The low levels of LiHe₂H⁷⁺ as a piece of the square lattice

Nuclei 1–4, of charges 2, 1, 3, 2, are fixed in the xy plane at (0,1), (1,0), (1,1) and (2,1), in units of 3. An electron in ℝ³, at distances r₁, …, r₄ from them, has H = −½Δ − 2/r₁ − 1/r₂ − 3/r₃ − 2/r₄ in atomic units. Which levels lie below −2.42, and in what order?

Bounds are rounded outwards (lower ones down, upper ones up). Gaps come from the printed bounds.

The point group C₂v makes the sites within {1,4} equivalent. Its 4 symmetry sectors are named here by a function that belongs to each, about the centroid, (s) being the invariant one. The second level of (s) is called 2(s). One s orbital on each of the 4 sites spans 3×(s) and (x), and the 12 p orbitals span 4×(s), 4×(x), 3×(z) and (xz).

The table gives the distances Rᵢⱼ and, from their unrounded values, the potential of the other charges Zⱼ and ⟨H⟩ (rounded up) in each nucleus's own 1s orbital.
site | to 1 | to 2 | to 3 | to 4 | Σ Zⱼ/Rᵢⱼ | 1s energy
1 | 0 | 4.24 | 3 | 6 | 1.57 | −3.56
2 | 4.24 | 0 | 3 | 4.24 | 1.94 | −2.43
3 | 3 | 3 | 0 | 3 | 1.67 | −6.16

By Birman–Schwinger, the levels below −(2.2)²/2 are as many as the eigenvalues above 2.2 of Σ ZᵢPᵢₙ/n, where Zᵢ is site i's charge and Pᵢₙ projects on its shell n of Sturmians (hydrogen orbitals with exponent 2.2) in the inner product of −½Δ + 2.42. Past shell N, replacing 1/n by 0 can only lower that count, and by 1/(N+1) only raise it. The larger count is finite once 8/(N+1) < 2.2, from N = 3 on. Interval arithmetic gives these numbers of levels in each sector, and of states in all:
N | (s) | (x) | (z) | others | states | time
2 | ≥1 | ≥0 | ≥0 | ≥0 | ≥1 | 5 ms
3 | 1–13 | 0–8 | 0–5 | 0–2 | 1–28 | 10 ms
4 | 2–8 | 1–5 | 0–2 | 0–1 | 3–16 | 20 ms
6 | 3–4 | 1–2 | 1 | 0 | 5–7 | 30 ms
8 | 4 | 2 | 1 | 0 | 7 | 90 ms
So exactly 7 states, not counting spin, lie below −2.42.

Moving the exponent from 2.2 until a count changes encloses each level E.
level | N=4 (80 ms) | N=8 (0.3 s) | N=13 (3.1 s) | functions | last gap/(−E)
1(s) | [−8.01, −4.60] | [−6.55, −5.68] | [−6.28, −6.01] | 959 | 4%
2(s) | [−5.13, −2.59] | [−3.89, −3.23] | [−3.68, −3.49] | 959 | 5%
3(s) | [−3.40, −2.13] | [−2.95, −2.78] | [−2.876, −2.834] | 959 | 1%
4(s) | [−3.20, −1.82] | [−2.74, −2.42] | [−2.660, −2.568] | 959 | 4%
1(x) | [−5.13, −2.62] | [−3.89, −3.28] | [−3.68, −3.51] | 861 | 5%
2(x) | [−3.33, −1.75] | [−2.85, −2.57] | [−2.799, −2.748] | 861 | 2%
1(z) | [−3.17, −1.95] | [−2.72, −2.64] | [−2.700, −2.687] | 770 | 0.5%
Of 14 pairs of levels in different sectors, these columns order 2, 9 and 13. N = 13 proves 1(s) < (2(s), 1(x), overlapping) < 3(s) < 2(x) < 1(z) < 4(s).

The counts are also what Lehmann's method needs. If (H−λ)(H+2.42) is negative on the span of m independent trial functions of a sector, the top m of its counted levels lie above λ. With Ritz's upper bounds, even-tempered s, p, d and f Gaussians of that symmetry give
1(s) in [−6.16732, −6.16720], 2(s) in [−3.59950, −3.59935], 3(s) in [−2.85644, −2.85560] and 4(s) in [−2.6216, −2.6199] (257 functions, 4.5 s);
1(x) in [−3.60783, −3.60771] and 2(x) in [−2.78043, −2.77972] (171 functions, 3.4 s).
Taking the better of each pair of bounds, 1(s) < 1(x) < 2(s) < 3(s) < 2(x) < 1(z) < 4(s).

The first excitation, to 1(x), costs between 2.55 and 2.56.

With all lengths times 0.5, N = 13 gives 1(s) in [−7.881, −7.810], 1(x) in [−5.289, −5.251], 2(s) in [−4.966, −4.901], 3(s) in [−4.2650, −4.2559], 2(x) in [−3.042, −3.019], 1(z) in [−3.8874, −3.8848] and 4(s) in [−3.320, −3.288]. So on the way 2(x) crosses 1(z) and 2(x) crosses 4(s).